Diamagnetism and the Landau bound combined

(a) A particle in the plane has H = Π² + V, where Π = p − A and ħ = 2m = 1. The field curl A is B = 9r/2 + 4, and V = 2r² + r. Enclose its lowest energy E₀ over all angular momenta.
(b) As in (a), with B = 9r/2 + 8.

Bounds are rounded outwards (lower ones down, upper ones up). Gaps and percentages come from the rounded numbers as printed.

(a) As [Π₁, Π₂] = iB, Π² − B is a square. By the diamagnetic inequality also Π² ≥ div W − W² for any radial field W, with div W = W′ + W/r. Mixing them in shares θ and 1 − θ gives H ≥ U = V + θB + (1 − θ)(div W − W²).

θ = 1 has U = 2r² + 11r/2 + 4, and so E₀ ≥ 4.

θ = 0 with W = 4r/3 + 1/6 has
  U = 2r² + r + (−16r²/9 − 4r/9 + 95/36 + 1/(6r)) = 2r²/9 + 5r/9 + 95/36 + 1/(6r)
  r(U − 13/4) = 2r³/9 + 5r²/9 − 11r/18 + 1/6 = (r − 1/2)²(2r/9 + 2/3) + r²/9 ≥ 0
so E₀ ≥ 13/4 = 3.25.

θ = 3/4 with W = 5r/2 + 1 has
  U = 2r² + r + (3/4)(9r/2 + 4) + (1/4)(−25r²/4 − 5r + 4 + 1/r) = 7r²/16 + 25r/8 + 4 + 1/(4r)
  r(U − 23/4) = 7r³/16 + 25r²/8 − 7r/4 + 1/4 = (49/16)(r − 2/7)² + 7r³/16 + r²/16 ≥ 0
so E₀ ≥ 23/4 = 5.75.

Upper bound. Take A azimuthal, of size 3r²/2 + 2r. Radial states see the potential 9r⁴/4 + 6r³ + 6r² + r. The state ψ = e^(−a²r²/2) has ⟨rⁿ⁺²⟩/⟨rⁿ⟩ = (n + 2)/(2a²) and ⟨r⟩ = √π/(2a), and kinetic energy a². So ⟨H⟩ = a² + 9/(2a⁴) + 9√π/(2a³) + 6/a² + √π/(2a), which has a minimum near a = 1.98, and a = 2 gives E₀ ≤ 4 + 9/32 + 9√π/16 + 3/2 + √π/4 = 185/32 + 13√π/16 < 7.222.

So 5.750 ≤ E₀ ≤ 7.222, a gap of 24% of ⟨Π²⟩ (6.24). Numerically (uncertified) E₀ ≈ 7.2076. On the same scale the lower bounds 4.000, 3.250 and 5.750 miss it by 51%, 63% and 23%, and the upper by 0.23%.

(b) θ = 1 has U = 2r² + 11r/2 + 8, and so E₀ ≥ 8.

θ = 0 with W = r + 1/2 has
  U = 2r² + r + (−r² − r + 7/4 + 1/(2r)) = r² + 7/4 + 1/(2r)
  r(U − 17/6) = r³ − 13r/12 + 1/2 = r(r − 1/2)² + (r − 2/3)² + 1/18 ≥ 0
so E₀ ≥ 17/6 > 2.833.

θ = 9/10 with W = 4r + 2 has
  U = 2r² + r + (9/10)(9r/2 + 8) + (1/10)(−16r² − 16r + 4 + 2/r) = 2r²/5 + 69r/20 + 38/5 + 1/(5r)
  r(U − 37/4) = 2r³/5 + 69r²/20 − 33r/20 + 1/5 = (1089/320)(r − 8/33)² + 2r³/5 + 3r²/64 ≥ 0
so E₀ ≥ 37/4 = 9.25.

Upper bound. Take A azimuthal, of size 3r²/2 + 4r. Radial states see the potential 9r⁴/4 + 12r³ + 18r² + r. The state ψ = e^(−a²r²/2) has ⟨rⁿ⁺²⟩/⟨rⁿ⟩ = (n + 2)/(2a²) and ⟨r⟩ = √π/(2a), and kinetic energy a². So ⟨H⟩ = a² + 9/(2a⁴) + 9√π/a³ + 18/a² + √π/(2a), which has a minimum near a = 2.36, and a = 7/3 gives E₀ ≤ 49/9 + 729/4802 + 243√π/343 + 162/49 + 3√π/14 < 10.538.

So 9.250 ≤ E₀ ≤ 10.538, a gap of 13% of ⟨Π²⟩ (9.79). Numerically (uncertified) E₀ ≈ 10.5291. On the same scale the lower bounds 8.000, 2.833 and 9.250 miss it by 26%, 79% and 13%, and the upper by 0.091%.